A spin glass with unequal bonds on the honeycomb lattice, repeating every 24 sites

The infinite honeycomb lattice consists of the integer points (x, y) with x − y not divisible by 3, with metric R² = x² + xy + y². Spins σ = ±1 have H = −Σ J σσ′, with bonds on the pairs at R² = 1. The couplings have periods (4,4) and (−3,6). A cell's sites are a (1,0), b (0,1), c (2,1), d (0,2), e (1,2), f (3,2), g (−1,3), h (1,3), i (2,3), j (4,3), k (−1,4), l (0,4), m (2,4), n (3,4), o (−2,5), p (0,5), q (1,5), r (3,5), s (−1,6), t (1,6), u (2,6), v (0,7), w (2,7), x (1,8). Two letters name a bond, which may cross into the next cell. Unless listed, J = 1.

Sample 1: J = −1 on ce, hl, jo, qt; J = −2 on ao, br, gk, uw; J = 2 on bd, mq, wx; J = −3 on cs, fi, fv, hi, mn, pq, ps; J = 3 on fx, im, kl, nr, ru.
Sample 2: J = −1 on gw, hi, hl, im, jn, jo, mq, pq, ru; J = −2 on jx, tu, tv; J = 2 on cs, lp; J = −3 on ko, qt; J = 3 on ao, as, bd, dg, gk, kl, mn, nr, ps.
Sample 3: J = −1 on fx, gw, hi; J = 2 on ab, cv, dg, gk, im, mn, tu, tv, uw; J = 3 on br, hl, ko, ps.
Sample 4: J = −1 on de, eh, mq, qt; J = −2 on kl; J = 2 on ao, fv, im, jo, mn, ru; J = −3 on ab; J = 3 on as, dg, gw, hi, hl, ko, lp, nr, wx.

Bound each sample's ground-state energy per cell, E₀, over all configurations of the infinite lattice.

Per cell, E = −S + 2W, where S is the sum of the strengths |J|, and W is that sum over the broken (positive) terms. A loop with a negative product of J is frustrated: it must break a bond. If such loops are weighted so that those through each term add to at most its strength, their total weight is at most W. Those tried here repeat no letter, and loops must close in the infinite lattice.

Sample 1 has S = 67. Its shortest candidates have 6 terms (abrnjo, himqpl), and the best weights give W ≥ 2. Breaking ab, hl in every cell would pay for these, but gives aojnrbdecs no break. Allowing up to 10 terms (14 candidates) gives 3.
The certificate puts weight 1 on abrnjo, aoklhimqps, dehimqplkg. So E₀ ≥ −67 + 2·3 = −61.
Setting σ = +1 only on b, c, d, g, i, m, q, s, w, x, and reversing all spins with each step of (−3,6), breaks ab, de, hl, so W = 3 and E₀ = −61. The shortest loops proved 67% of W. A ground state can break terms with spare strength only at zero density, and here these are bd, br, ce, cs, cv, fi, fv, fx, gk, gw, hi, im, jx, kl, mn, nr, pq, ps, qt, ru, tu, tv, uw, wx.

Sample 2 has S = 63. Its shortest candidates have 6 terms (aoklps, cehifv, cspqtv, dehlkg, fimnjx, himqpl), and the best weights give W ≥ 5.
The certificate puts weight 2 on aoklps; 1 on cspqtv, dehlkg, fimnjx. So E₀ ≥ −63 + 2·5 = −53.
Setting σ = +1 only on h, j, o, p, q, s, u, v, w, x, and reversing all spins with each step of (−3,6), breaks eh, im, lp, pq, so W = 5 and E₀ = −53. Strength is spare on ab, ao, as, bd, br, ce, cs, dg, fv, gk, gw, hi, jo, jx, ko, mn, mq, nr, qt, ru, tu, tv, uw, wx.

Sample 3 has S = 53. Its shortest candidates have 6 terms (bdgwur, cehifv, fimnjx, fvtuwx, gkojxw, himqpl), and the best weights give W ≥ 3.
The certificate puts weight 1 on bdgwur, fimnjx, himqpl. So E₀ ≥ −53 + 2·3 = −47.
Setting σ = +1 on the whole cell breaks fx, gw, hi, so W = 3 and E₀ = −47. Strength is spare on ab, ao, as, br, ce, cs, cv, de, dg, eh, fv, gk, hl, jo, kl, ko, mn, nr, ps, qt, tu, tv, uw, wx.

Sample 4 has S = 63. Its shortest candidates have 6 terms (abrnjo, aoklps, cehifv, cspqtv, dehlkg, himqpl), and the best weights give W ≥ 4.
The certificate puts weight 1 on aoklps, abrnjo, dehlkg, himqpl. So E₀ ≥ −63 + 2·4 = −55.
Setting σ = +1 only on b, d, g, k, o, q, and reversing all spins with each step of (4,4), breaks ao, eh, pq, so W = 4 and E₀ = −55.

All this took 0.2 s.